Frustration among 13 commuting Pauli strings on six qubits

Each site has a spin ½ with Pauli matrices X, Y, Z, and a string is a product of these. Using the relations among its commuting terms, find the lowest eigenvalue E₀ of
  (a) H = −2Y₁Z₂ − 2Z₃X₄ − Z₅X₆ + Y₁Z₃Z₅ − Y₁X₄Z₅ − 2Y₁X₄X₆ − Z₂Z₃Z₅ + 2Z₂Z₃X₆ − Z₂X₄Z₅ + 2Y₁Z₂Z₃X₄ − Z₁Y₂X₃Y₄ − Z₃X₄Z₅X₆ + 2Y₃Z₄X₅Y₆
  (b) H = 3X₁Z₂ − 2Y₃Y₄ − 2Z₅Z₆ + 2X₁Y₃Z₅ − 3X₁Y₃Z₆ − 3X₁Y₄Z₆ − 2Z₂Y₃Z₅ − 3Z₂Y₃Z₆ − 5Z₂Y₄Z₅ + 3Z₁Y₂X₃Z₄ − 5Y₁X₂Y₅X₆ − 2X₁Z₂Z₅Z₆ − 5Z₁Y₂Y₅X₆
  (c) H = −2X₁X₂ + 2Z₃Z₄ − 2Z₅Z₆ − X₁Z₃Z₅ − 2X₁Z₄Z₅ − 2X₂Z₃Z₆ + X₂Z₄Z₅ − 2Y₁Z₂X₃Y₄ + Z₁Y₂X₃Y₄ + X₁X₂Z₃Z₄ − X₁X₂Z₅Z₆ + Z₃Z₄Z₅Z₆ − Y₃X₄X₅X₆
  (d) H = −2X₁Z₂ + 2X₃X₄ − 3Z₅Z₆ − 2X₁X₃Z₅ + 5X₁X₃Z₆ − 2X₁X₄Z₅ + 4X₁X₄Z₆ + 5Z₂X₃Z₆ − 3Z₂X₄Z₅ − 3Z₁Y₂X₅X₆ − 3Z₁Y₂Y₅Y₆ − 3Y₁X₂X₅X₆ − 4Z₃Y₄Y₅Y₆

(a) Give each string the sign that H favours: g₁ = Y₁Z₂, g₂ = Z₃X₄, g₃ = Z₅X₆, g₄ = −Y₁Z₃Z₅, g₅ = Y₁X₄Z₅, g₆ = Y₁X₄X₆, g₇ = Z₂Z₃Z₅, g₈ = −Z₂Z₃X₆, g₉ = Z₂X₄Z₅, g₁₀ = −Y₁Z₂Z₃X₄, g₁₁ = Z₁Y₂X₃Y₄, g₁₂ = Z₃X₄Z₅X₆, g₁₃ = −Y₃Z₄X₅Y₆. With the projectors uₖ = (1 − gₖ)/2,
  H = −19 + 4u₁ + 4u₂ + 2u₃ + 2u₄ + 2u₅ + 4u₆ + 2u₇ + 4u₈ + 2u₉ + 4u₁₀ + 2u₁₁ + 2u₁₂ + 4u₁₃.

Where a product is −1, at least one factor is −1. Among the frustrated products are
  g₁g₂g₁₀ = (Y₁Z₂Z₃X₄)(−Y₁Z₂Z₃X₄) = −1, so u₁ + u₂ + u₁₀ ≥ 1
  g₃g₇g₈ = (Z₂Z₃X₆)(−Z₂Z₃X₆) = −1, so u₃ + u₇ + u₈ ≥ 1
  g₄g₆g₁₂ = (−Z₃X₄Z₅X₆)(Z₃X₄Z₅X₆) = −1, so u₄ + u₆ + u₁₂ ≥ 1
With weights 4, 2 and 2 they add up to 4u₁ + 4u₂ + 2u₃ + 2u₄ + 2u₆ + 2u₇ + 2u₈ + 4u₁₀ + 2u₁₂ ≥ 8. No coefficient exceeds H's, so E₀ ≥ −19 + 8 = −11.

The strings g₁, g₂, g₃, g₄, g₁₁ and g₁₃ are independent, so some state has g₁ = g₃ = g₄ = g₁₁ = g₁₃ = 1, g₂ = −1. In it
  g₅ = −g₂g₄ = 1
  g₆ = −g₂g₃g₄ = 1
  g₇ = −g₁g₄ = −1
  g₈ = g₁g₃g₄ = 1
  g₉ = −g₁g₂g₄ = 1
  g₁₀ = −g₁g₂ = 1
  g₁₂ = g₂g₃ = −1
It pays for g₂, g₇ and g₁₂, and has energy −19 + 4 + 2 + 2 = −11. The bounds meet, so E₀ = −11.

(b) Let g₁ = −X₁Z₂, g₂ = Y₃Y₄, g₃ = Z₅Z₆, g₄ = −X₁Y₃Z₅, g₅ = X₁Y₃Z₆, g₆ = X₁Y₄Z₆, g₇ = Z₂Y₃Z₅, g₈ = Z₂Y₃Z₆, g₉ = Z₂Y₄Z₅, g₁₀ = −Z₁Y₂X₃Z₄, g₁₁ = Y₁X₂Y₅X₆, g₁₂ = X₁Z₂Z₅Z₆, g₁₃ = Z₁Y₂Y₅X₆. Then
  H = −40 + 6u₁ + 4u₂ + 4u₃ + 4u₄ + 6u₅ + 6u₆ + 4u₇ + 6u₈ + 10u₉ + 6u₁₀ + 10u₁₁ + 4u₁₂ + 10u₁₃.

Among the frustrated products are
  g₁g₃g₁₂ = (−X₁Z₂Z₅Z₆)(X₁Z₂Z₅Z₆) = −1, so u₁ + u₃ + u₁₂ ≥ 1
  g₁g₅g₈ = (−Z₂Y₃Z₆)(Z₂Y₃Z₆) = −1, so u₁ + u₅ + u₈ ≥ 1
  g₃g₄g₅ = (−X₁Y₃Z₆)(X₁Y₃Z₆) = −1, so u₃ + u₄ + u₅ ≥ 1
  g₄g₈g₁₂ = (−X₁Z₂Z₅Z₆)(X₁Z₂Z₅Z₆) = −1, so u₄ + u₈ + u₁₂ ≥ 1
With weights 2, 4, 2 and 2 they add up to 6u₁ + 4u₃ + 4u₄ + 6u₅ + 6u₈ + 4u₁₂ ≥ 10, so E₀ ≥ −40 + 10 = −30.

The strings g₁, g₂, g₃, g₄, g₁₀ and g₁₁ are independent, so some state has g₁ = g₂ = g₄ = g₁₀ = g₁₁ = 1, g₃ = −1. In it
  g₅ = −g₃g₄ = 1
  g₆ = −g₂g₃g₄ = 1
  g₇ = g₁g₄ = 1
  g₈ = g₁g₃g₄ = −1
  g₉ = g₁g₂g₄ = 1
  g₁₂ = −g₁g₃ = 1
  g₁₃ = g₁g₁₁ = 1
It pays for g₃ and g₈, and has energy −40 + 4 + 6 = −30. The bounds meet, so E₀ = −30.

(c) Let g₁ = X₁X₂, g₂ = −Z₃Z₄, g₃ = Z₅Z₆, g₄ = X₁Z₃Z₅, g₅ = X₁Z₄Z₅, g₆ = X₂Z₃Z₆, g₇ = −X₂Z₄Z₅, g₈ = Y₁Z₂X₃Y₄, g₉ = −Z₁Y₂X₃Y₄, g₁₀ = −X₁X₂Z₃Z₄, g₁₁ = X₁X₂Z₅Z₆, g₁₂ = −Z₃Z₄Z₅Z₆, g₁₃ = Y₃X₄X₅X₆. Then
  H = −19 + 4u₁ + 4u₂ + 4u₃ + 2u₄ + 4u₅ + 4u₆ + 2u₇ + 4u₈ + 2u₉ + 2u₁₀ + 2u₁₁ + 2u₁₂ + 2u₁₃.

Among the frustrated products are
  g₁g₅g₇ = (X₂Z₄Z₅)(−X₂Z₄Z₅) = −1, so u₁ + u₅ + u₇ ≥ 1
  g₁g₈g₉ = (Z₁Y₂X₃Y₄)(−Z₁Y₂X₃Y₄) = −1, so u₁ + u₈ + u₉ ≥ 1
  g₂g₄g₅ = (−X₁Z₄Z₅)(X₁Z₄Z₅) = −1, so u₂ + u₄ + u₅ ≥ 1
With weights 2, 2 and 2 they add up to 4u₁ + 2u₂ + 2u₄ + 4u₅ + 2u₇ + 2u₈ + 2u₉ ≥ 6, so E₀ ≥ −19 + 6 = −13.

The strings g₁, g₂, g₃, g₄, g₈ and g₁₃ are independent, so some state has g₁ = g₂ = g₃ = g₄ = g₈ = g₁₃ = 1. In it
  g₅ = −g₂g₄ = −1
  g₆ = g₁g₃g₄ = 1
  g₇ = g₁g₂g₄ = 1
  g₉ = −g₁g₈ = −1
  g₁₀ = g₁g₂ = 1
  g₁₁ = g₁g₃ = 1
  g₁₂ = g₂g₃ = 1
It pays for g₅ and g₉, and has energy −19 + 4 + 2 = −13. The bounds meet, so E₀ = −13.

(d) Let g₁ = X₁Z₂, g₂ = −X₃X₄, g₃ = Z₅Z₆, g₄ = X₁X₃Z₅, g₅ = −X₁X₃Z₆, g₆ = X₁X₄Z₅, g₇ = −X₁X₄Z₆, g₈ = −Z₂X₃Z₆, g₉ = Z₂X₄Z₅, g₁₀ = Z₁Y₂X₅X₆, g₁₁ = Z₁Y₂Y₅Y₆, g₁₂ = Y₁X₂X₅X₆, g₁₃ = Z₃Y₄Y₅Y₆. Then
  H = −41 + 4u₁ + 4u₂ + 6u₃ + 4u₄ + 10u₅ + 4u₆ + 8u₇ + 10u₈ + 6u₉ + 6u₁₀ + 6u₁₁ + 6u₁₂ + 8u₁₃.

Among the frustrated products are
  g₁g₁₀g₁₂ = (−Y₁X₂X₅X₆)(Y₁X₂X₅X₆) = −1, so u₁ + u₁₀ + u₁₂ ≥ 1
  g₂g₄g₆ = (−X₁X₄Z₅)(X₁X₄Z₅) = −1, so u₂ + u₄ + u₆ ≥ 1
  g₂g₅g₇ = (X₁X₄Z₆)(−X₁X₄Z₆) = −1, so u₂ + u₅ + u₇ ≥ 1
  g₃g₄g₅ = (X₁X₃Z₆)(−X₁X₃Z₆) = −1, so u₃ + u₄ + u₅ ≥ 1
  g₃g₆g₇ = (X₁X₄Z₆)(−X₁X₄Z₆) = −1, so u₃ + u₆ + u₇ ≥ 1
  g₃g₁₀g₁₁ = (−Z₁Y₂Y₅Y₆)(Z₁Y₂Y₅Y₆) = −1, so u₃ + u₁₀ + u₁₁ ≥ 1
  g₇g₉g₁₁g₁₂ = (−X₁Z₂Z₅Z₆)(Z₁Y₂Y₅Y₆)(Y₁X₂X₅X₆) = (−Y₁X₂X₅X₆)(Y₁X₂X₅X₆) = −1, so u₇ + u₉ + u₁₁ + u₁₂ ≥ 1
With weights 4, 2, 2, 2, 2, 2 and 2 they add up to 4u₁ + 4u₂ + 6u₃ + 4u₄ + 4u₅ + 4u₆ + 6u₇ + 2u₉ + 6u₁₀ + 4u₁₁ + 6u₁₂ ≥ 16, so E₀ ≥ −41 + 16 = −25.

The strings g₁, g₂, g₃, g₄, g₁₀ and g₁₃ are independent, so some state has g₁ = g₄ = g₁₀ = g₁₃ = 1, g₂ = g₃ = −1. In it
  g₅ = −g₃g₄ = 1
  g₆ = −g₂g₄ = 1
  g₇ = g₂g₃g₄ = 1
  g₈ = −g₁g₃g₄ = 1
  g₉ = −g₁g₂g₄ = 1
  g₁₁ = −g₃g₁₀ = 1
  g₁₂ = −g₁g₁₀ = −1
It pays for g₂, g₃ and g₁₂, and has energy −41 + 4 + 6 + 6 = −25. The bounds meet, so E₀ = −25.